Ground-state bootstrap of a star of quartic oscillators

On the whole of ℝ⁴, with ħ = 1, H = ½(p_x² + p_y² + p_z² + p_w²) + V and
  V = (x² + y² + z² + w²) + 0.1(x⁴ + y⁴ + z⁴ + w⁴) + 0.5[(x − w)⁴ + (x − y)⁴ + (x − z)⁴] + 0.5x.
Bound the ground energy E₀ on both sides.

Bounds, including derived ones, are rounded outwards (lower ones down, upper ones up). Widths, growth factors and percentages come from the printed numbers, and keep two significant digits.

Expanded, V = 1.6x⁴ − 2x³y − 2x³z − 2x³w + 3x²y² + 3x²z² + 3x²w² − 2xy³ − 2xz³ − 2xw³ + 0.6y⁴ + 0.6z⁴ + 0.6w⁴ + x² + y² + z² + w² + 0.5x. The ground state is invariant under (z, w) → (w, z) and (y, z) → (z, y). The partial derivatives of V are
  V_x = 6.4x³ − 6x²y − 6x²z − 6x²w + 6xy² + 6xz² + 6xw² − 2y³ − 2z³ − 2w³ + 2x + 0.5
  V_y = −2x³ + 6x²y − 6xy² + 2.4y³ + 2y
  V_z = −2x³ + 6x²z − 6xz² + 2.4z³ + 2z
  V_w = −2x³ + 6x²w − 6xw² + 2.4w³ + 2w
Stationarity, ⟨[H, O]⟩ = 0, gives
  O = xp_x: ⟨p_x²⟩ = 6.4⟨x⁴⟩ − 6⟨x³y⟩ − 6⟨x³z⟩ − 6⟨x³w⟩ + 6⟨x²y²⟩ + 6⟨x²z²⟩ + 6⟨x²w²⟩ − 2⟨xy³⟩ − 2⟨xz³⟩ − 2⟨xw³⟩ + 2⟨x²⟩ + 0.5⟨x⟩
  O = yp_y: ⟨p_y²⟩ = −2⟨x³y⟩ + 6⟨x²y²⟩ − 6⟨xy³⟩ + 2.4⟨y⁴⟩ + 2⟨y²⟩
  O = p_x: 6.4⟨x³⟩ − 6⟨x²y⟩ − 6⟨x²z⟩ − 6⟨x²w⟩ + 6⟨xy²⟩ + 6⟨xz²⟩ + 6⟨xw²⟩ − 2⟨y³⟩ − 2⟨z³⟩ − 2⟨w³⟩ + 2⟨x⟩ + 0.5 = 0
  O = p_y: −2⟨x³⟩ + 6⟨x²y⟩ − 6⟨xy²⟩ + 2.4⟨y³⟩ + 2⟨y⟩ = 0
  O = xp_y − yp_x: −2⟨x⁴⟩ − 0.4⟨x³y⟩ + 6⟨x²yz⟩ + 6⟨x²yw⟩ − 3.6⟨xy³⟩ − 6⟨xyz²⟩ − 6⟨xyw²⟩ + 2⟨y⁴⟩ + 2⟨yz³⟩ + 2⟨yw³⟩ − 0.5⟨y⟩ = 0
  O = xp_z − zp_x: −2⟨x⁴⟩ − 0.4⟨x³z⟩ + 6⟨x²yz⟩ + 6⟨x²zw⟩ − 6⟨xy²z⟩ − 3.6⟨xz³⟩ − 6⟨xzw²⟩ + 2⟨y³z⟩ + 2⟨z⁴⟩ + 2⟨zw³⟩ − 0.5⟨z⟩ = 0
So E₀ = ⟨ε⟩, with ε = 4.8x⁴ − 6x³y − 6x³z − 6x³w + 9x²y² + 9x²z² + 9x²w² − 6xy³ − 6xz³ − 6xw³ + 1.8y⁴ + 1.8z⁴ + 1.8w⁴ + 2x² + 2y² + 2z² + 2w² + 0.75x.

Every state has ⟨O†O⟩ ≥ 0, and the ground state also has ⟨O†[H, O]⟩ ≥ 0, as O cannot lower its energy. For O = ∂_x + W, with a polynomial W, these are ⟨P⟩ ≥ 0 and ⟨N⟩ ≥ 0, where
  P = xV_x + W² − W_x, N = ½V_xx − 2WV_x + 0.5|∇W|², and likewise in the other variables.

From above:
  O = ∂_x + 3.6x − 0.2y − 0.2z − 0.2w: N₁ = −46.08x⁴ + 45.76x³y + 45.76x³z + 45.76x³w − 45.6x²y² − 4.8x²yz − 4.8x²yw − 45.6x²z² − 4.8x²zw − 45.6x²w² + 16.8xy³ + 2.4xy²z + 2.4xy²w + 2.4xyz² + 2.4xyw² + 16.8xz³ + 2.4xz²w + 2.4xzw² + 16.8xw³ − 0.8y⁴ − 0.8y³z − 0.8y³w − 0.8yz³ − 0.8yw³ − 0.8z⁴ − 0.8z³w − 0.8zw³ − 0.8w⁴ − 4.8x² − 5.2xy − 5.2xz − 5.2xw + 3y² + 3z² + 3w² − 3.6x + 0.2y + 0.2z + 0.2w + 7.54
  O = ∂_y − 0.2x + 2.4y: N₂ = −0.8x⁴ + 12x³y − 31.2x²y² + 29.76xy³ − 11.52y⁴ + 3x² − 5.2xy − 6y² + 3.9
  O = ∂_z − 0.2x + 2.4z: N₃ = −0.8x⁴ + 12x³z − 31.2x²z² + 29.76xz³ − 11.52z⁴ + 3x² − 5.2xz − 6z² + 3.9
  O = ∂_w − 0.2x + 2.4w: N₄ = −0.8x⁴ + 12x³w − 31.2x²w² + 29.76xw³ − 11.52w⁴ + 3x² − 5.2xw − 6w² + 3.9
  −ε − 0.16N₁ − 0.24N₂ − 0.24N₃ − 0.24N₄ + 0.04V_x + 0.02V_y + 0.02V_z + 0.02V_w = 3.1488x⁴ − 4.2016x³y − 4.2016x³z − 4.2016x³w + 5.784x²y² + 0.768x²yz + 0.768x²yw + 5.784x²z² + 0.768x²zw + 5.784x²w² − 3.8304xy³ − 0.384xy²z − 0.384xy²w − 0.384xyz² − 0.384xyw² − 3.8304xz³ − 0.384xz²w − 0.384xzw² − 3.8304xw³ + 1.0928y⁴ + 0.128y³z + 0.128y³w + 0.128yz³ + 0.128yw³ + 1.0928z⁴ + 0.128z³w + 0.128zw³ + 1.0928w⁴ + 0.136x³ − 0.12x²y − 0.12x²z − 0.12x²w + 0.12xy² + 0.12xz² + 0.12xw² − 0.032y³ − 0.032z³ − 0.032w³ − 3.392x² + 2.08xy + 2.08xz + 2.08xw − 1.04y² − 1.04z² − 1.04w² − 0.094x + 0.008y + 0.008z + 0.008w − 3.9944
This is −5.1 plus a sum of squares, whose exact Gram matrix has size 15.
Hence E₀ ≤ 5.1.

Give weight 1 to x, y, z and w and weight 2 to each momentum. Both conditions, for all O up to a total weight, and stationarity, for products of two such O, form a semidefinite program in the moments. Its least and greatest ⟨H⟩ bound E₀, and its duals are checked exactly. The width between the bounds is relative to the zero-point energy, E₀ − min V ≈ 3.88.

constraints | free moments | lower | upper | width | seconds
⟨V⟩ with position moments only | 24 | −0.0582 | none | — | 0.04
weight 2, without ⟨O†[H, O]⟩ ≥ 0 | 21 | 3.32 | none | — | 0.07
weight 2 (19 operators) | 32 | 3.32 | 4.65 | 0.34 | 0.1
weight 3 (55 operators) | 107 | 3.8176 | 3.857 | 0.010 | 2
weight 4 (140 operators) | 246 | 3.820437 | 3.82077 | 8.6×10⁻⁵ | 44

Trial states give E₀ ≤ 3.97 (Hartree product) and E₀ ≤ 3.820449 (15 oscillator states a variable). The bootstrap's upper bound passes the first at weight 3.

With constraints left out at weight 3, each bound's distance from the opposite end of the best interval, [3.820437, 3.820449], grows by the factor in brackets:

restriction | lower | upper
momenta appear in no product | 3.8114 (×3.2) | 4.50 (×19)
no O above weight 2 mixes three variables | 3.8174 (×1.1) | 3.857 (×1.0)
⟨O†O⟩ only without momenta | 2.07 (×610) | 4.53 (×19)
⟨O†[H, O]⟩ ≥ 0 only to weight 2, stationarity kept | 3.32 (×180) | 4.65 (×23)
⟨O†O⟩ only to weight 2 | 3.32 (×180) | 4.65 (×23)

The same constraints bound other means. The further columns are uncertified.

mean of | certified at weight 3 | a loose optimum at weight 2, without ⟨O†[H, O]⟩ ≥ 0 | Hartree product state
x | [−0.0966, −0.0875] | −0.082 | −0.089
y | [−0.0442, −0.0407] | −0.044 | −0.044
x² | [0.2046, 0.2093] | 0.24 | 0.17
y² | [0.2544, 0.2588] | 0.29 | 0.24
xy | [0.0472, 0.0490] | 0.037 | 0.0039
zw | [0.0162, 0.0185] | 0.0097 | 0.0020
x⁴ | [0.1241, 0.1303] | 0.19 | 0.085
p_x² | [1.409, 1.434] | 1.11 | 1.52

O = z − w + 0.01xz − 0.01xw + 0.01yz − 0.01yw − 0.01z² + 0.01w² − 0.07x²z + 0.07x²w has zero mean, ⟨O[H, O]⟩ ≤ 0.9723 and ⟨O²⟩ ≥ 0.4586, so E₁ − E₀ ≤ 2.121 (diagonalization gives 1.513). A Gaussian with variances 0.16, 0.23, 0.23 and 0.23, centred at (−0.09, −0.04, −0.04, −0.04), gives E₀ ≤ 3.980, above the best upper bound by 4.1% of the zero-point energy. The harmonic approximation min V + ½Σω, with min V ≈ −0.058 and ω ≈ 1.42, 1.51, 1.51, 1.76, gives 3.042, which is provably too low.